Diamagnetism and the Landau bound combined

(a) A particle in the plane has H = Π² + V, where Π = p − A and ħ = 2m = 1. The field curl A is B = 9r/2, and V = 4r⁴ − 4r². Enclose its lowest energy E₀ over all angular momenta.
(b) As in (a), with B = 6r.

Bounds are rounded outwards (lower ones down, upper ones up). Gaps and percentages come from the rounded numbers as printed.

(a) As [Π₁, Π₂] = iB, Π² − B is a square. By the diamagnetic inequality also Π² ≥ div W − W² for any radial field W, with div W = W′ + W/r. Mixing them in shares θ and 1 − θ gives H ≥ U = V + θB + (1 − θ)(div W − W²).

θ = 1 has U = 4r⁴ − 4r² + 9r/2, and
  U = r(r − 1)²(4r + 4) + 4r³ + r/2 ≥ 0
so E₀ ≥ 0.

θ = 0 with W = 8r²/5 + 1/5 has
  U = 4r⁴ − 4r² + (−64r⁴/25 − 16r²/25 + 24r/5 − 1/25 + 1/(5r)) = 36r⁴/25 − 116r²/25 + 24r/5 − 1/25 + 1/(5r)
  r(U − 8/5) = 36r⁵/25 − 116r³/25 + 24r²/5 − 41r/25 + 1/5 = (r − 5/6)²[(r − 1/3)²(36r/25 + 1588/625) + (512/625)(r − 1/12)²] + 19r³/625 + 23r²/375 ≥ 0
so E₀ ≥ 8/5 = 1.6.

θ = 1/2 with W = 13r²/6 + 1/2 has
  U = 4r⁴ − 4r² + (1/2)(9r/2) + (1/2)(−169r⁴/36 − 13r²/6 + 13r/2 − 1/4 + 1/(2r)) = 119r⁴/72 − 61r²/12 + 11r/2 − 1/8 + 1/(4r)
  r(U − 15/8) = 119r⁵/72 − 61r³/12 + 11r²/2 − 2r + 1/4 = (r − 1/3)²[(119/72)r(r − 2/3)² + (119/36)(r − 4/5)² + 71r/3240 + 121/900] + 103r²/972 + 7r/1944 ≥ 0
so E₀ ≥ 15/8 > 1.87.

Upper bound. Take A azimuthal, of size 3r²/2. Radial states see the potential 25r⁴/4 − 4r². Take ψ = (1 + 2r²)φ with φ = e^(−2r²), so that ψ′/φ = −8r³. Averaging over the normalized φ², ⟨rⁿ⁺²⟩/⟨rⁿ⟩ = (n + 2)/8, so ⟨r²⟩ = 1/4, ⟨r⁴⟩ = 1/8, ⟨r⁶⟩ = 3/32 and ⟨r⁸⟩ = 3/32. Then
  norm = ⟨4r⁴ + 4r² + 1⟩ = 1/2 + 1 + 1 = 5/2
  kinetic = ⟨64r⁶⟩ = 6
  potential = ⟨25r⁸ + 9r⁶ − 39r⁴/4 − 4r²⟩ = 75/32 + 27/32 − 39/32 − 1 = 31/32
and E₀ ≤ (6 + 31/32)/(5/2) = 223/80 < 2.79.

So 1.87 ≤ E₀ ≤ 2.79, a gap of 29% of ⟨Π²⟩ (3.16). Numerically (uncertified) E₀ ≈ 2.758. On the same scale the lower bounds 0.00, 1.60 and 1.87 miss it by 87%, 37% and 28%, and the upper by 1.0%.

(b) θ = 1 has U = 4r⁴ − 4r² + 6r, and
  U = r(r − 1)²(4r + 4) + 4r³ + 2r ≥ 0
so E₀ ≥ 0.

θ = 0 with W = 5r²/3 + 1/6 has
  U = 4r⁴ − 4r² + (−25r⁴/9 − 5r²/9 + 5r − 1/36 + 1/(6r)) = 11r⁴/9 − 41r²/9 + 5r − 1/36 + 1/(6r)
  r(U − 3/2) = 11r⁵/9 − 41r³/9 + 5r² − 55r/36 + 1/6 = (r − 1)²[(r − 1/4)²(11r/9 + 8/3) + 7r²/18 + r/16] + 11r³/36 ≥ 0
so E₀ ≥ 3/2 = 1.5.

θ = 3/4 with W = 3r + 1/4 has
  U = 4r⁴ − 4r² + (3/4)·6r + (1/4)(−9r² − 3r/2 + 95/16 + 1/(4r)) = 4r⁴ − 25r²/4 + 33r/8 + 95/64 + 1/(16r)
  r(U − 1189/512) = 4r⁵ − 25r³/4 + 33r²/8 − 429r/512 + 1/16 = (r − 5/8)²[(125/26)(r − 13/80)² + 4r³ + 5r²/26] + (47/512)(r − 3/8)² ≥ 0
so E₀ ≥ 1189/512 > 2.32.

Upper bound. Take A azimuthal, of size 2r². Radial states see the potential 8r⁴ − 4r². Take ψ = (1 + r²)φ with φ = e^(−2r²), so that ψ′/φ = −4r³ − 2r. Averaging over the normalized φ², ⟨rⁿ⁺²⟩/⟨rⁿ⟩ = (n + 2)/8, so ⟨r²⟩ = 1/4, ⟨r⁴⟩ = 1/8, ⟨r⁶⟩ = 3/32 and ⟨r⁸⟩ = 3/32. Then
  norm = ⟨r⁴ + 2r² + 1⟩ = 1/8 + 1/2 + 1 = 13/8
  kinetic = ⟨16r⁶ + 16r⁴ + 4r²⟩ = 3/2 + 2 + 1 = 9/2
  potential = ⟨8r⁸ + 12r⁶ − 4r²⟩ = 3/4 + 9/8 − 1 = 7/8
and E₀ ≤ (9/2 + 7/8)/(13/8) = 43/13 < 3.31.

So 2.32 ≤ E₀ ≤ 3.31, a gap of 26% of ⟨Π²⟩ (3.76). Numerically (uncertified) E₀ ≈ 3.275. On the same scale the lower bounds 0.00, 1.50 and 2.32 miss it by 87%, 47% and 25%, and the upper by 0.93%.